Bose–Hubbard model on the chain at fixed chemical potential: moment bootstrap

Each site of the infinite chain holds any number of bosons, n = b†b. A site has 2 neighbours.
H = −Σ_⟨ij⟩ (b_i†b_j + h.c.) + Σ n_i(n_i − 1) − (3/2) Σ n_i.
Bound e, the lowest energy per site over all particle numbers.

Bounds and proved ranges are rounded outwards (lower ends down, upper ends up). Gaps come from the rounded bounds.

For a first lower bound, dropping (b_i − b_j)†(b_i − b_j) ≥ 0 from every bond leaves n(n − 1) − (7/2)n on each site. For n = 0, 1, 2, … this convex function starts 0, −7/2, −5, −9/2, −2, so e ≥ −5.

Trial states give the upper bounds −3.7606 from a mean-field product with ⟨n⟩ = 2.03 and |⟨b⟩| = 1.36; −3.8533 from a product of clusters of 4 sites; −3.8914, −3.9140, −3.9167 and −3.9168 from matrix-product states of bond dimension 2, 4, 8 and 12.

The bootstrap works with the moments of a large periodic lattice's ground state, which stays a ground state when averaged over the space group, complex conjugation and the global phase. Let 1 be a neighbour of site 0, and average over the choices. Then
e = −(3/2)⟨n⟩ + ⟨b†²b²⟩ − 2⟨b₀†b₁⟩.
Minimizing this under constraints that the ground state obeys gives a lower bound. For any operators O, the matrix ⟨O†O′⟩ is positive (positivity), and ⟨[H, O]⟩ = 0 (stationarity). As no O can lower the energy, the matrix G(O, O′) = ½⟨O†[H, O′] + O′†[H, O]⟩ is positive too (stability). For example,
G(b, b) = (3/2)⟨n⟩ − 2⟨b†²b²⟩ + 2⟨b₀†b₁⟩
G(b†, b†) = −3/2 + (5/2)⟨n⟩ + 2⟨b†²b²⟩ − 2⟨b₀†b₁⟩
G(n, n) = 2⟨b₀†b₁⟩
G(b², b²) = ⟨b†²b²⟩ − 4⟨b†³b³⟩ + 4⟨b₀†²b₀b₁⟩
G(b†b², b†b²) = −½⟨b†²b²⟩ − (9/2)⟨b†³b³⟩ − 2⟨b†⁴b⁴⟩ + 4⟨b₀†²b₀b₁⟩ + 2⟨b₀†³b₀²b₁⟩
G(b†², b†²) = −2 + 20⟨n⟩ + 23⟨b†²b²⟩ + 4⟨b†³b³⟩ − 8⟨b₀†b₁⟩ − 4⟨b₀†²b₀b₁⟩
G(b, b†b²) = −½⟨b†²b²⟩ − 2⟨b†³b³⟩ + 2⟨b₀†²b₀b₁⟩

The first rung is positivity for the operators 1, b₀², b₀³, and b, b† and n on site 0 and its 2 neighbours. Later rungs add stationarity and stability, which grow with the moments in use, and these groups of operators with their adjoints (not counting any that the first rung has):
hops (16 operators): b_i†b_j, n_j on bonds with an end within two steps
far (24 operators): b within seven steps
two-step (6 operators): b_i†b_k for two-step paths that contain site 0
cubics (70 operators): b_i, n_i b_i, n_i b_j, b_i†b_j² on the hops' bonds
pairs (25 operators): b_i², b_i b_j there
quartics (37 operators): b_i†²b_i², b_i†²b_i b_j, n_i n_j there
integers: ⟨O†(n₀ − m)(n₀ − m − 1)O′⟩ is positive, for m = 0…3 and O of degree 2 or less
Each dual certificate is checked in interval arithmetic. Its residual is controlled by a priori bounds ⟨b†ᵏbᵏ⟩ ≤ 2.8, 4.9, 7.3, 12, … for k = 1, 2, …, which follow from G(bᵏ, bᵏ) ≥ 0.

Each row keeps the earlier constraints. Where there was a choice, the first column shows the gap that each candidate would leave, and the best was taken. Gaps to −3.9168 are relative to the size of the best trial state's hopping energy, which is 3.80.
gap if added | added | moments | largest matrix | e ≥ | gap | seconds (other candidates excluded)
– | first rung | 7 | 4 | −5.0626 | 30% | 0.02
– | stationarity and stability | 10 | 4 | −5.0626 | 30% | 0.01
hops 4.0%, far 30%, two-step 19%, cubics 9.3%, pairs 30%, quartics 24%, integers 29% | hops | 65 | 20 | −4.0672 | 4.0% | 0.04
far 3.9%, two-step 3.2%, cubics 1.9%, pairs 2.7%, quartics 1.6%, integers 4.0% | quartics | 200 | 57 | −3.9759 | 1.6% | 0.1
far 1.5%, two-step 1.3%, cubics 1.1%, pairs 1.6%, integers 1.5% | cubics | 656 | 57 | −3.9585 | 1.1% | 1
far 1.0%, two-step 1.0%, pairs 1.1%, integers 1.1% | far | 761 | 57 | −3.9551 | 1.0% | 2
two-step 0.89%, pairs 1.0%, integers 1.0% | two-step | 813 | 63 | −3.9507 | 0.89% | 2
pairs 0.89%, integers 0.89% | pairs | 850 | 63 | −3.9507 | 0.89% | 2
– | integers | 956 | 63 | −3.9506 | 0.89% | 2
The last rung has 93 stationarity equations. Its gap is 2.1% without stability, 1.3% without hops, 1.3% without cubics, 1.2% without quartics, 1.0% without far, 1.0% without two-step, 0.92% without stationarity and still 0.89% without integers or without pairs.

Some optimal moments of the first and last rungs follow. They are uncertified, and quantities at an optimum use their unrounded values. Extremizing a moment on the last rung, with the energy held below the best trial state's, proves a range for it. A dash marks a first-rung moment that isn't in e.
moment | first rung | last rung | proved range
⟨n⟩ | 2.25 | 2.06 | 1.97 to 2.16
⟨b†²b²⟩ | 2.81 | 2.96 | 2.66 to 3.29
⟨b₀†b₁⟩ | 2.25 | 1.91 | 1.80 to 1.99
⟨n₀n₁⟩ | – | 4.00 | 3.63 to 4.38
⟨b†³b³⟩ | – | 2.72 | 2.23 to 3.23
At the last optimum, G(b, b†b²)² ≤ G(b, b) G(b†b², b†b²) reads 0.473² ≤ 0.988 × 3.28. The bounds leave open whether the density is exactly 2. In all, −3.9506 ≤ e ≤ −3.9168. Fitted to the last rung's moments, the operator A ≈ b₀ + 0.34n₀b₀ − 0.74 Σ_j b_j + 0.066n₀ Σ_j b_j − 0.1 Σ_j n_j b_j has ⟨A†A⟩ = 0.0053 before rounding, against 2.1 for its first term alone, so its square is a nearly tight constraint.

With stationarity, stability, hops, quartics and cubics added, at other chemical potentials:
coefficient of Σ n | e ≥ | trial state's e | ⟨n⟩
−1/2 | −2.154 | −2.116 | 1.42 to 1.66
−1 | −2.991 | −2.950 | 1.68 to 1.92
−2 | −5.056 | −5.011 | 2.20 to 2.43
−5/2 | −6.282 | −6.234 | 2.46 to 2.69